Ising model on the triangular bilayer, with J₁, J₁′, J₃, Y and h

The infinite triangular bilayer consists of the integer points (x, y, z) with z = 0 or 1, with metric R² = x² + xy + y² + z². Each site has a spin σ = ±1, and H = Σ J σᵢσⱼ + Σ Y σᵢσⱼσₖσₗ − Σ h σᵢ, counting each pair once, with couplings labelled by symmetry class. Y acts on every image of the square (0,0,0), (1,0,0), (0,0,1), (1,0,1) (3/2 per site).

class | R² | example | pairs per site
1 | 1 | (0,0,0) to (1,0,0), Δz = 0 | 3
1′ | 1 | (0,0,0) to (0,0,1), Δz = ±1 | 1/2
3 | 3 | (0,0,0) to (1,1,0) | 3

Bound the ground-state energy per site, E₀, for (J₁, J₁′, J₃, Y, h) = (10, −2, −3, 1, 60), (5, 1, 2, 1, 2) and (3, −1, −1, −1, 9).

With spatial averages M = ⟨σ⟩, C = ⟨σᵢσⱼ⟩ and U = ⟨σᵢσⱼσₖσₗ⟩, the energy per site is E = 3J₁C₁ + (1/2)J₁′C₁′ + 3J₃C₃ + (3/2)YU − hM. An inequality that holds in every state of a small cluster can be averaged over all the cluster's symmetry images. That makes it a linear constraint on these moments in any configuration, periodic or not. Below, a, b, c, … are the values on a cluster's sites, in order, and brackets give the classes of their pairs. Each step adds a constraint that the last optimum violates, and minimizes E again. The steps were picked from a wider search, with the final certificate known.

For (10, −2, −3, 1, 60), E = −60M + 30C₁ − C₁′ − 9C₃ + (3/2)U. Term by term, E ≥ −203/2 at the moments (M, C₁, C₁′, C₃, U) = (1, −1, 1, 1, −1).
On the pair a (0,0,0), b (1,0,0) [in class 1], L₁ = ⟨(1−a)(1−b)⟩ = 1 − 2M + C₁ ≥ 0. It was −2 at the last optimum; now linear programming gives E ≥ −83/2 at (1, 1, 1, 1, −1).
On the square a (0,0,0), b (1,0,0), c (0,0,1), d (1,0,1), add these lines, whose means follow the arrows:
  −(ac + bd) → −2C₁′
  abcd → U
Over 2⁴ states the least sum is −1, so L₂ = 1 − 2C₁′ + U ≥ 0. It was −2; now E ≥ −81/2 at (1, 1, 0, 1, −1).
On (0,0,0), (0,0,1) [in class 1′], L₃ = ⟨(1−a)(1−b)⟩ = 1 − 2M + C₁′ ≥ 0. It was −1, but (1/2, 0, 0, 1, −1) still reaches −81/2.
On a (0,0,0), b (1,0,0), c (0,1,0), d (0,0,1), e (1,0,1), add:
  −(a + b + d + e) − 2c → −6M
  2(ab + de) + ac + bc → 6C₁
  −(ad + be) → −2C₁′
  cd + ce − (ae + bd) → 0, in a further class 2, with R² = 2
  2abde → 2U
Over 2⁵ states the least sum is −4, so L₄ = 2 − 3M + 3C₁ − C₁′ + U ≥ 0. It was −1/2; now E ≥ −401/10 at (3/5, 1/5, 1/5, 1, −3/5).
On a (0,0,0), b (1,0,0), c (0,1,0), d (0,0,1), e (1,0,1), f (0,1,1), add:
  abde + acdf + bcef → 3U
Over 2⁶ states the least sum is −1, so L₅ = 1 + 3U ≥ 0. It was −4/5; now E ≥ −239/6 at (2/3, 1/3, 1/3, 1, −1/3).
The certificate is E + 239/6 = 30L₁ + (1/2)L₂ + (1/3)L₅ + 9(1 − C₃), in which no term is negative. From above, a search of periodic cells suggests σ = −1 only at (0,0,1), with periods (1,1,0), (−1,2,0) (6-site cell). Per cell 6 of 18, 1 of 3 and 0 of 18 pairs are antiparallel, which matches the optimum, so E₀ = −239/6.
Relative to the ordering energy (a uniformly random configuration’s energy minus this one’s), 239/6, the gap went 155%, 4.2%, 1.7%, 1.7%, 0.67%, 0, and dropping one constraint reopens it to 47% (L₁), 1.7% (L₂) or 0.67% (L₅). For general couplings the multipliers are 3J₁ on L₁, (h − 6J₁ − J₁′)/4 on L₂, (h − 6J₁)/2 on L₃, (6J₁ + J₁′ + 6Y − h)/12 on L₅ and −3J₃ on (1 − C₃). Varying Y alone, the proof holds for Y ≥ 1/3. Below 1/3 the structure is beaten by σ = +1 everywhere, with moments (1, 1, 1, 1, 1).

For (5, 1, 2, 1, 2), E = −2M + 15C₁ + (1/2)C₁′ + 6C₃ + (3/2)U. With L₁ to L₅, E ≥ −196/9 at (−1/9, −1, −1, −1, −1/3).
On (0,0,0), (1,0,0), (0,1,0) [all pairs in class 1], ⟨(a+b+c)²⟩ = 3 + 6C₁ ≥ 1, as the sum is odd, so L₆ = 1 + 3C₁ ≥ 0. It was −2; now E ≥ −37/3 at (1/3, −1/3, −1/3, −1, −1/3).
On (0,0,0), (1,1,0) [in class 3], L₇ = ⟨(1−a)(1−b)⟩ = 1 − 2M + C₃ ≥ 0. It was −2/3; now E ≥ −12 at (0, −1/3, −1, −1, −1/3).
On (2,0,0), (0,1,0), (1,2,0) [all pairs in class 3], (a+b+c)² ≥ 1 gives L₈ = 1 + 3C₃ ≥ 0. It was −2; now E ≥ −25/3 at (1/3, −1/3, −1/3, −1/3, −1/3).
On the rhombus a (0,0,0), b (1,0,0), c (0,1,0), d (1,1,0) [ab, ac, bc, bd, cd in class 1; ad in 3], ⟨(a+b+c+d−1)²⟩ = 5 − 8M + 10C₁ + 2C₃ ≥ 1, so L₉ = 2 − 4M + 5C₁ + C₃ ≥ 0. It was −4/3; now E ≥ −8 at (0, −1/3, −1, −1/3, −1/3).
On the sites of L₂, add:
  ac + bd → 2C₁′
  abcd → U
Over 2⁴ states the least sum is −1, so L₁₀ = 1 + 2C₁′ + U ≥ 0. It was −4/3; now E ≥ −23/3 at (0, −1/3, −1/3, −1/3, −1/3).
On a (0,0,0), b (1,0,0), c (0,1,0), d (1,1,0), e (0,0,1), f (1,0,1), g (0,1,1), add:
  2(ab + ac) + bc + bd + cd + ef + eg + fg → 10C₁
  2ae + bf + cg → 4C₁′
  2ad → 2C₃
  be + ce − (df + dg) → 0, in class 2
  abef + aceg + bcfg → 3U
Over 2⁷ states the least sum is −5, so L₁₁ = 5 + 10C₁ + 4C₁′ + 2C₃ + 3U ≥ 0. It was −4/3; now E ≥ −15/2 at (0, −1/3, 0, −1/3, −1/3).
The certificate is E + 15/2 = (3/8)L₅ + (15/4)L₆ + (7/4)L₈ + (1/2)L₉ + (1/8)L₁₁. Take σ = −1 only at (0,0,0), (1,0,0), (0,0,1), (0,1,1), with periods (2,0,0), (0,2,0) (8-site cell). Per cell 16 of 24, 2 of 4 and 16 of 24 pairs are antiparallel, which matches the optimum, so E₀ = −15/2.
Relative to the ordering energy, 15/2, the gap went 190%, 64%, 60%, 11%, 6.7%, 2.2%, 0, and dropping one constraint reopens it to 4.0% (L₅), 84% (L₆), 47% (L₈), 6.0% (L₉) or 2.2% (L₁₁). As M = (5/12)L₆ + (1/12)L₈ − (1/4)L₉, any configuration within ε of E₀ has −(1/2)ε ≤ M ≤ (1/9)ε.

For (3, −1, −1, −1, 9), E = −9M + 9C₁ − (1/2)C₁′ − 3C₃ − (3/2)U. With L₁ to L₁₁, E ≥ −11 at (1/3, −1/3, 1, 1, 1).
The certificate is E + 11 = (9/2)L₁ + (3/2)L₆ + (1/2)(1 − C₁′) + 3(1 − C₃) + (3/2)(1 − U). Take σ = −1 only where x − y ≡ 0 mod 3 (6-site cell). Per cell 12 of 18, 0 of 3 and 0 of 18 pairs are antiparallel, which matches the optimum, so E₀ = −11.
Relative to the ordering energy, 11, dropping one constraint reopens the gap to 7.0% (L₁). Dropping just L₆ costs nothing. The simpler choice of σ = +1 everywhere has moments (1, 1, 1, 1, 1), so the certificate's nonzero term is L₆ = 4, and it lies (3/2)·4 = 6 above the lower bound.

The searches whose results were kept took 1 s.